The second gap of the optical superlattice −cos 2x + 2 cos 4x

An atom on the infinite line has H = −d²/dx² + V with V = −cos 2x + 2 cos 4x, of period π, in recoil units. Bound the gap between bands 2 and 3.

Bounds are rounded outwards (lower ones down, upper ones up). Percentages, and bounds on the gap for this V, come from the printed numbers.

V is even, so by Floquet theory gap n lies between the levels aₙ and bₙ that grow out of cos nx and sin nx. Here they are a₂ and b₂, of period π. Subdividing the period proves V ≥ v = −2.07, against −3 from the amplitudes alone.

a₂ is the second level among 1, cos 2x, cos 4x, …, where
V × 1 = −cos 2x + 2 cos 4x
V cos 2x = −0.5 + cos 2x − 0.5 cos 4x + cos 6x
V cos 4x = 1 − 0.5 cos 2x − 0.5 cos 6x + cos 8x
Twice the mean of f(H − E)g, for f and g up to cos 4x, is the matrix

  [−2E, −1, 2]
  [−1, 5 − E, −0.5]
  [2, −0.5, 16 − E]

At E = 5.056 its pivots in Gaussian elimination (exact in sign) are −10.1, 0.0429 and −0.0122. As two are negative, min–max gives a₂ < 5.056. On the omitted waves H − E ≥ q² + v − E, where q ≥ 6 is the wave number. So the Schur complement is at least the matrix minus Σ uuᵀ/(q² + v − E), with u each wave's column of couplings. For the lower bound take E = 5.023:

omitted | u | denominator
cos 6x | (0, 1, −0.5) | 36 − 2.07 − 5.023 = 28.907
cos 8x | (0, 0, 1) | 64 − 2.07 − 5.023 = 56.907

The entries that change are
(2, 2): −0.023 − 1/28.907 ≈ −0.057594
(2, 3): −0.5 + 0.5/28.907 ≈ −0.482703
(3, 3): 10.977 − 0.25/28.907 − 1/56.907 ≈ 10.950779

The pivots become −10.0, 0.0419 and 0.268. As only one is negative, a₂ ≥ 5.023.

b₂ is the lowest level among sin 2x, sin 4x, sin 6x, …, where
V sin 2x = −sin 2x − 0.5 sin 4x + sin 6x
V sin 4x = −0.5 sin 2x − 0.5 sin 6x + sin 8x
V sin 6x = sin 2x − 0.5 sin 4x − 0.5 sin 8x + sin 10x
Up to sin 6x the matrix is

  [3 − E, −0.5, 1]
  [−0.5, 16 − E, −0.5]
  [1, −0.5, 36 − E]

At E = 2.952 its pivots are 0.0480, 7.84 and −0.329. As one is negative, b₂ < 2.952. For the lower bound take E = 2.951:

omitted | u | denominator
sin 8x | (0, 1, −0.5) | 64 − 2.07 − 2.951 = 58.979
sin 10x | (0, 0, 1) | 100 − 2.07 − 2.951 = 94.979

The entries that change are
(2, 2): 13.049 − 1/58.979 ≈ 13.0320
(2, 3): −0.5 + 0.5/58.979 ≈ −0.4915
(3, 3): 33.049 − 0.25/58.979 − 1/94.979 ≈ 33.0342

The pivots become 0.0490, 7.93 and 0.730. As none is negative, b₂ ≥ 2.951.

So 2.071 ≤ a₂ − b₂ ≤ 2.105. With other numbers of waves in each sector:

waves | b₂ | a₂ | uncertainty/gap | time
2 | [2.949, 2.981] | [5.012, 5.099] | 5.7% | 3 ms
3 | [2.951658, 2.951714] | [5.023, 5.056] | 1.6% | 3 ms
4 | [2.9516598, 2.9516689] | [5.02605, 5.02617] | 0.0062% | 3 ms
5 | [2.95166001, 2.95166002] | [5.0260598, 5.0260698] | 0.00048% | 3 ms

The gap therefore lies in [2.07439978, 2.07440979].

Perturbatively, a₂ − b₂ is about twice the amplitude for scattering from wave number −2 to 2. Keeping only forward steps:
−2 → 0 → 2: (−0.5)×(−0.5)/4 ≈ 0.0625
−2 → 2: 1
Twice their sum is about 2.13, which is 1.03 times the true value.

Changing one amplitude:

amplitude of cos 4x | a₂ − b₂
−2 | [−1.82, −1.81]
0 | [0.121, 0.122]
1 | [1.09, 1.10]
2 | [2.07, 2.08]
4 | [4.02, 4.03]
6 | [5.96, 5.97]

The change of sign proves that gap 2 closes for some amplitude between −2 and 0.